Two-photon Rabi model with a Kerr term: lowest level of a sector

A doublet (σz = ±1, σ₊ = σ₋† = |↑⟩⟨↓|) couples to an untruncated oscillator a. In units of a's quantum,
H = a†a + 1.5σz + 0.05a†²a² + 0.3(a² + a†²)(σ₊ + σ₋).
Enclose the lowest energy E among the states that H connects to |0,↓⟩ (no quanta).

Bounds are rounded outwards (lower ones down, upper ones up). Gaps, misses and percentage errors come from the printed numbers.

a²σ₊ annihilates |0,↓⟩, and a†²σ₊ and a†²σ₋ alternately generate |0,↓⟩, |2,↑⟩, |4,↓⟩, |6,↑⟩, |8,↓⟩, …. In this chain d(n) = ⟨n|H|n⟩ and β(n) = ⟨n−1|H|n⟩², counting sites from 0.
|4j,↓⟩: d(2j) = 4j − 1.5 + 0.05(4j)(4j−1) = 0.8j² + 3.8j − 1.5, β(2j) = 0.09(4j)(4j−1).
|4j+2,↑⟩: d(2j+1) = (4j+2) + 1.5 + 0.05(4j+2)(4j+1) = 0.8j² + 4.6j + 3.6, β(2j+1) = 0.09(4j+2)(4j+1).
Thus d = −1.5, 3.6, 3.1, 9, 9.3, 16, 17.1, 24.6, … and β = 0, 0.18, 1.08, 2.7, 5.04, 8.1, 11.88, 16.38, ….

For any weight q > 0, a link can lower the energy by at most qψ(n)² + (β/q)ψ(n−1)², by a completed square. So H ≥ diag R, with R(n) = d(n) − q(n) − β(n+1)/q(n+1) and q(0) = 0. The weights q(2j) = 4j and q(2j+1) = 1.6(4j+2) give
R(2j) = 0.8j² + 3.8j − 1.5 − 4j − 0.05625(4j+1) = 0.8j² − 0.425j − 1.55625,
R(2j+1) = 0.8j² + 4.6j + 3.6 − 1.6(4j+2) − 0.09(4j+3) = 0.8j² − 2.16j + 0.13.
So R = −1.55625, 0.13, −1.18125, −1.23, 0.79375, … and E ≥ R(0) = −1.55625.

Now keep sites 0 to 3 exact. For the tail, q(2j) = 4j and q(2j+1) = 4j+2 give
R(2j) = 0.8j² + 3.8j − 1.5 − 4j − 0.09(4j+1) = 0.8j² − 0.56j − 1.59,
R(2j+1) = 0.8j² + 4.6j + 3.6 − (4j+2) − 0.09(4j+3) = 0.8j² + 0.24j + 1.33.
Beyond site 3, R(n) ≥ R(4) = 0.49 ≥ x = −1.537, so there the pivots of H − x, eliminated inwards by p(n) = d(n) − x − β(n+1)/p(n+1), are at least q(n). From q(4) = 8, rounding down:
p(3): 10.537 − 5.04/8 → 9.907
p(2): 4.637 − 2.7/9.907 → 4.3644
p(1): 5.137 − 1.08/4.3644 → 4.8895
p(0): 0.037 − 0.18/4.8895 → 0.0001
All are positive, so E ≥ −1.537. The state ψ = (200, −17, 4, −1) has Σψ² = 40306 and Σdψ² = −60000 + 1040.4 + 49.6 + 9 = −58901, and the links subtract 2(3400√0.18 + 68√1.08 + 4√2.7) ≥ 3039.4, so ⟨H⟩ ≤ (−58901 − 3039.4)/40306 ≤ −1.5367.

The coupling lowers the level by S = d(0) − E ≈ 0.0368. Each row is a separate certificate, whose pivots keep more digits than the worked ones.
last site kept | lower (pivots) | upper (chain cut there) | gap/S | time
1 | −1.5370 | −1.5350 | 0.054 | 3 ms
2 | −1.53690 | −1.53670 | 0.0054 | 3 ms
3 | −1.5368148 | −1.5368078 | 1.9e-4 | 3 ms
4 | −1.53681324 | −1.53681281 | 1.2e-5 | 3 ms
5 | −1.536813063 | −1.536813047 | 4.3e-7 | 3 ms

The bound −1.55625 misses by 53% of S, of which 66% is ⟨R⟩ − R(0) and 34% the dropped squares. Uncertified, ⟨a†a⟩ ≈ 0.0167 and ⟨σz⟩ ≈ −0.985.

Second-order perturbation theory about site 0 gives −1.5 − 0.18/5.1 ≈ −1.535294, which is too high by 4.1% of S. Fourth order adds (0.18/5.1²)(0.18/5.1 − 1.08/4.6) ≈ −0.001381, and the sum, −1.536675, is too high by 0.38% of S. Without the odd links (rotating-wave approximation) the lowest level is the unpaired |0,↓⟩, at −1.5, which is too high by 100% of S.

With the couplings scaled by λ, new round weights, and the miss and S taken from each row's upper bound:
λ | bound from the least R | E | its miss/S
0.25 | −1.50375 | [−1.50222, −1.50221] | 70%
0.5 | −1.51500 | [−1.50892, −1.50891] | 68%
1.5 | −1.6350 | [−1.5883, −1.5882] | 53%
2 | −1.788 | [−1.679, −1.678] | 62%
3 | −4.88 | [−3.41, −3.40] | 78%